Ground-state bootstrap of coupled anharmonic modes

On the whole of ℝ³, with ħ = 1, H = ½(p_x² + p_y² + p_z²) + V and
  V = 2x² + 0.5x⁴ − 0.5y² + 0.5y⁴ − 2z² + 0.5z⁴ + 0.5xyz − 0.1y²z².
Bound the ground energy E₀ on both sides.

Bounds, including derived ones, are rounded outwards (lower ones down, upper ones up). Widths, growth factors and percentages come from the printed numbers, and keep two significant digits.

The ground state is invariant under (y, z) → (−y, −z) and (x, z) → (−x, −z). The partial derivatives of V are
  V_x = 2x³ + 0.5yz + 4x
  V_y = 2y³ − 0.2yz² + 0.5xz − y
  V_z = −0.2y²z + 2z³ + 0.5xy − 4z
Stationarity, ⟨[H, O]⟩ = 0, gives
  O = xp_x: ⟨p_x²⟩ = 2⟨x⁴⟩ + 0.5⟨xyz⟩ + 4⟨x²⟩
  O = yp_y: ⟨p_y²⟩ = 2⟨y⁴⟩ − 0.2⟨y²z²⟩ + 0.5⟨xyz⟩ − ⟨y²⟩
  O = zp_z: ⟨p_z²⟩ = −0.2⟨y²z²⟩ + 2⟨z⁴⟩ + 0.5⟨xyz⟩ − 4⟨z²⟩
So E₀ = ⟨ε⟩, with ε = 1.5x⁴ + 1.5y⁴ − 0.3y²z² + 1.5z⁴ + 1.25xyz + 4x² − y² − 4z².

Every state has ⟨O†O⟩ ≥ 0, and the ground state also has ⟨O†[H, O]⟩ ≥ 0, as O cannot lower its energy. For O = ∂_x + W, with a polynomial W, these are ⟨P⟩ ≥ 0 and ⟨N⟩ ≥ 0, where
  P = xV_x + W² − W_x, N = ½V_xx − 2WV_x + 0.5|∇W|², and likewise in the other variables.

From below:
  O = ∂_x + 2.1x + 0.2yz: P₁ = 2x⁴ + 0.04y²z² + 1.34xyz + 8.41x² − 2.1
  O = ∂_y + 0.6y + 0.2xz: P₂ = 0.04x²z² + 2y⁴ − 0.2y²z² + 0.74xyz − 0.64y² − 0.6
  O = ∂_z + 0.2z + 0.2xy: P₃ = 0.04x²y² − 0.2y²z² + 2z⁴ + 0.58xyz − 3.96z² − 0.2
  ε − 0.5P₁ − 0.5P₂ − 0.5P₃ = 0.5x⁴ − 0.02x²y² − 0.02x²z² + 0.5y⁴ − 0.12y²z² + 0.5z⁴ − 0.08xyz − 0.205x² − 0.68y² − 2.02z² + 1.45
This equals −1.2 + Σ vᵀGv, where the positive pivots of G's Gaussian elimination show that it is a sum of squares:
  v = (z², y², x², 1), G = [0.5, −0.06, −0.035, −1.01; −0.06, 0.5, −0.01, −0.36; −0.035, −0.01, 0.5, −0.1025; −1.01, −0.36, −0.1025, 2.65], pivots ≈ 0.50, 0.49, 0.50, 0.070
  v = (xz, y), G = [0.05, −0.04; −0.04, 0.04], pivots ≈ 0.050, 0.0080
Hence E₀ ≥ −1.2.

From above:
  O = ∂_x + 2.4x: N₄ = −9.6x⁴ − 2.4xyz − 16.2x² + 4.88
  O = ∂_y + 2.5y: N₅ = −10y⁴ + y²z² − 2.5xyz + 8y² − 0.1z² + 2.625
  O = ∂_z + 1.2z: N₆ = 0.48y²z² − 4.8z⁴ − 1.2xyz − 0.1y² + 12.6z² − 1.28
  −ε − 0.226N₄ − 0.163N₅ − 0.314N₆ = 0.6696x⁴ + 0.13y⁴ − 0.01372y²z² + 0.0072z⁴ + 0.0767xyz − 0.3388x² − 0.2726y² + 0.0599z² − 1.128835
This equals −1.35 + Σ vᵀGv:
  v = (z², y², x², 1), G = [0.0072, −0.00686, 0, 0.00495; −0.00686, 0.13, −0.02, −0.1363; 0, −0.02, 0.6696, −0.1694; 0.00495, −0.1363, −0.1694, 0.221165], pivots ≈ 0.0072, 0.12, 0.67, 0.023
  v = (xy, z), G = [0.04, 0.03835; 0.03835, 0.05], pivots ≈ 0.040, 0.013
Hence E₀ ≤ 1.35.

Give weight 1 to x, y and z and weight 2 to each momentum. Both conditions, for all O up to a total weight, and stationarity, for products of two such O, form a semidefinite program in the moments. Its least and greatest ⟨H⟩ bound E₀, and its duals are checked exactly. The width between the bounds is relative to the zero-point energy, E₀ − min V ≈ 2.77.

constraints | free moments | lower | upper | width | seconds
⟨V⟩ with position moments only | 10 | −2.2955 | none | — | 0.04
weight 2, without ⟨O†[H, O]⟩ ≥ 0 | 10 | −1.05 | none | — | 0.05
weight 2 (13 operators) | 13 | −1.05 | 1.28 | 0.84 | 0.08
weight 3 (32 operators) | 35 | 0.33 | 0.99 | 0.24 | 0.2
weight 4 (71 operators) | 71 | 0.4700 | 0.65 | 0.065 | 1
weight 5 (140 operators) | 142 | 0.47464 | 0.545 | 0.025 | 8
weight 6 (259 operators) | 245 | 0.474831 | 0.4778 | 0.0011 | 96

Trial states give E₀ ≤ 0.488 (Hartree product) and E₀ ≤ 0.474931 (24 oscillator states a variable). The bootstrap's upper bound passes the first at weight 6.

With constraints left out at weight 4, each bound's distance from the opposite end of the best interval, [0.474831, 0.474931], grows by the factor in brackets:

restriction | lower | upper
no product of two momenta | 0.441 (×6.9) | 0.65 (×1.0)
no O above weight 2 mixes three variables | 0.4697 (×1.1) | 0.65 (×1.0)
⟨O†O⟩ only without momenta | −0.80 (×260) | 0.81 (×1.9)
no O of weight 4 acts on y | 0.459 (×3.2) | 0.72 (×1.4)
no O of weight 4 acts on z | 0.34 (×27) | 0.94 (×2.7)

The same constraints bound other means. The further columns are uncertified.

mean of | certified at weight 4 | a loose optimum at weight 2, without ⟨O†[H, O]⟩ ≥ 0 | Hartree product state
x² | [0.2203, 0.2222] | 0.2510 | 0.22
y² | [0.478, 0.505] | 0.91 | 0.49
z² | [1.13, 1.66] | 2.14 | 1.44
x²y² | [0.1067, 0.1143] | 0.23 | 0.11
y²z² | [0.55, 0.87] | 1.96 | 0.70
x²z² | [0.25, 0.37] | 0.54 | 0.31
x⁴ | [0.1407, 0.1429] | 0.06300 | 0.14
p_x² | [1.14630, 1.14700] | 1.05 | 1.15

The loose optimum has ⟨x⁴⟩/⟨x²⟩² = 1.00, as if |x| took a single value, while the true ratio is in [2.849, 2.945]. The covariance of x² and y² is in [−0.006, 0.009], which leaves its sign open. A Gaussian with variances 0.22, 0.44 and 0.21, centred at (0, 0, 1.2), gives E₀ ≤ 0.669, above the best upper bound by 7.0% of the zero-point energy.